Proving the ground-state spin of a complete bipartite graph of 2 and 4 sites as a hopping varies

The six sites have one orbital each, and the eight bonds are 2–3, 1–3, 1–4, 1–5, 1–6, 2–4, 2–5 and 2–6. The Hamiltonian is H = −t Σ hᵢⱼ + U Σ nᵢ↑nᵢ↓, where hᵢⱼ = Σσ (c†ᵢσ cⱼσ + h.c.) hops along a bond. Here t = 1 and U = 12, so energies are in units of t.

Let H(λ) be this Hamiltonian with the hopping on 1–3 multiplied by λ. E(S) is the finite model's lowest energy with five electrons and total spin S. Which spin is lowest at each point of 1 ≤ λ ≤ 2?

Lower bounds are rounded down, intervals where the spin is proved are rounded inwards, and those that contain a crossing outwards. Percentages come from the printed intervals.

Values on a grid prove nothing in between, but each E is a minimum of functions linear in λ, and so is concave. It therefore lies above the chord through any two lower bounds, between their points, and below the straight line ⟨H(λ)⟩ of any one trial state, whose slope is that state's hopping energy on the scaled bonds per unit λ. The lower bounds below come from verified Cholesky factorizations (the numbers of multiplets are 210 for S = 1/2 and 84 for S = 3/2; 0.1 s in all), and the lines from the lowest state at each point, rounded upwards.

λ | E(1/2) ≥ | line above E(1/2) | E(3/2) ≥ | line above E(3/2) | other spins ≥
1 | −3.0795 | −2.6224 − 0.4569λ | −3.0297 | −2.6462 − 0.3834λ | −2.8285
1.25 | −3.2099 | −2.4784 − 0.5851λ | −3.2069 | −2.203 − 0.803λ | −2.9225
1.4 | −3.3032 | −2.3817 − 0.658λ | −3.3321 | −2.1231 − 0.8634λ | −2.9844
2 | −3.7772 | −1.9538 − 0.9116λ | −3.9050 | −1.8348 − 1.035λ | −3.2742

The lines above E(3/2) from λ = 1.4 and 2 meet at λ ≈ 1.6801, at a height of −3.5737. The nearest rival chord, under E(1/2), is at −3.5245 there and clears both ends too, so S = 3/2 on that whole interval. Between λ = 1.25 and 1.4, the chord under E(3/2) minus the line −2.4784 − 0.5851λ above E(1/2) goes from 0.002875 to −0.03456, which gives S = 1/2 from 1.25 up to 1.261. Between λ = 1.4 and 1.25, the chord under E(1/2) minus the line −2.1231 − 0.8634λ above E(3/2) goes from 0.02866 to −0.00755, which gives S = 3/2 from 1.4 down to 1.282. The points were chosen one at a time, each near the middle of a long stretch that was still open. Using every interval's chords and the lines from its two ends, they decide this much:

point added | proved | share of the range left open
1 and 2 | S = 1/2 on (1, 1.11); S = 3/2 on (1.63, 2) | 52%
1.4 | S = 1/2 on (1, 1.16); S = 3/2 on (1.31, 2) | 15%
1.25 | S = 1/2 on (1, 1.261); S = 3/2 on (1.268, 2) | 0.70%

The doublet and the quartet cross somewhere in 1.261 ≤ λ ≤ 1.268. At λ = 1.25 their lines' slopes are −0.5851 and −0.803, so raising λ favours the quartet.